A characteristic polynomial for Rydberg atoms with blockade on an octahedron

The bonds ⟨ij⟩ are 1–2, 1–3, 1–4, 1–5, 2–3, 2–4, 2–6, 3–5, 3–6, 4–5, 4–6, 5–6. Each atom is 0 or 1 (excited, at energy δ), and bonded atoms are never both excited. Each allowed flip has amplitude −g. Enclose the lowest eigenvalue E₀ for
  (a) g = 3; δ = −1
  (b) g = 1; δ = −1
  (c) g = 1; δ = −6

Bounds are rounded outwards (lower ones down, upper ones up). Percentages come from the rounded numbers as printed.

(a) No off-diagonal element is positive, so by Perron–Frobenius some ground state is nonnegative and has every symmetry. Up to the site permutations (1 2 3 6 5 4), (1 6) and (1 2 6 5), the amplitudes (with their weights) are ψ₁ on 000000 (1), ψ₂ on 100000 (6), ψ₃ on 100001 (3). The weight w counts the configurations that share an amplitude. H is symmetric for the squared norm Σ wψ², and ⟨H⟩ = Σ wψ(Hψ)/Σ wψ². On the amplitudes, H acts as
  (Hψ)₁ = −18ψ₂
  (Hψ)₂ = −3ψ₁ − ψ₂ − 3ψ₃
  (Hψ)₃ = −6ψ₂ − 2ψ₃
The sums of the principal minors, size by size, are −1 − 2 = −3; −54 − 16 = −70; 108. So q(x) = det(x − H) = x³ + 3x² − 70x − 108.

Expand about a whole number just below the spectrum: q(−10 + u) = u³ − 27u² + 170u − 108. The roots u are real because H is Hermitian, and positive because the signs alternate. With cₖ the coefficient of uᵏ, Σ 1/u = −c₁/c₀ and Σ 1/u² = (c₁² − 2c₀c₂)/c₀², and each sum exceeds the term of the lowest root. Σ 1/u = 85/54 gives E₀ ≥ −9.3648 (Newton's step), and Σ 1/u² = (170² − 2·108·27)/108² gives E₀ ≥ −10 + 108/√23068 ≥ −9.2890. The quotient of the sums is a weighted mean of the roots, so E₀ ≤ −10 + 170·108/23068 ≤ −9.2040. The trial state ψ = (10, 5, 4) has Hψ = (−90, −47, −38) and ⟨H⟩ = (−900 − 1410 − 456)/(100 + 150 + 48) = −1383/149 ≤ −9.2818.

Hence −9.2890 ≤ E₀ ≤ −9.2818, a gap of 0.099% of the trial energy's depth below the best unsymmetrized configuration (at −2). Numerically (uncertified) E₀ ≈ −9.28585, so the upper bound has 56% of the slack.

(b) Now
  (Hψ)₁ = −6ψ₂
  (Hψ)₂ = −ψ₁ − ψ₂ − ψ₃
  (Hψ)₃ = −2ψ₂ − 2ψ₃
The minors add to −1 − 2 = −3; −6; 12. So q(x) = x³ + 3x² − 6x − 12.

Now q(−4 + u) = u³ − 9u² + 18u − 4. Σ 1/u = 9/2 gives E₀ ≥ −3.7778, and Σ 1/u² = (18² − 2·4·9)/4² gives E₀ ≥ −4 + 4/√252 ≥ −3.7481. Their quotient gives E₀ ≤ −4 + 18·4/252 ≤ −3.7142. The trial state ψ = (8, 5, 6) has Hψ = (−30, −19, −22) and ⟨H⟩ = (−240 − 570 − 396)/(64 + 150 + 108) = −603/161 ≤ −3.7453.

Hence −3.7481 ≤ E₀ ≤ −3.7453, a gap of 0.16% of the trial energy's depth below the best unsymmetrized configuration (at −2). Numerically E₀ ≈ −3.74657, so the lower bound has 55% of the slack.

(c) Now
  (Hψ)₁ = −6ψ₂
  (Hψ)₂ = −ψ₁ − 6ψ₂ − ψ₃
  (Hψ)₃ = −2ψ₂ − 12ψ₃
The minors add to −6 − 12 = −18; −6 + 70 = 64; 72. So q(x) = x³ + 18x² + 64x − 72.

Now q(−13 + u) = u³ − 21u² + 103u − 59. Σ 1/u = 103/59 gives E₀ ≥ −12.4272, and Σ 1/u² = (103² − 2·59·21)/59² gives E₀ ≥ −13 + 59/√8131 ≥ −12.3457. Their quotient gives E₀ ≤ −13 + 103·59/8131 ≤ −12.2526. The trial state ψ = (1, 2, 12) has Hψ = (−12, −25, −148) and ⟨H⟩ = (−12 − 300 − 5328)/(1 + 24 + 432) = −5640/457 ≤ −12.3413.

Hence −12.3457 ≤ E₀ ≤ −12.3413, a gap of 1.3% of the trial energy's depth below the best unsymmetrized configuration (at −12). Numerically E₀ ≈ −12.34156, so the lower bound has 94% of the slack.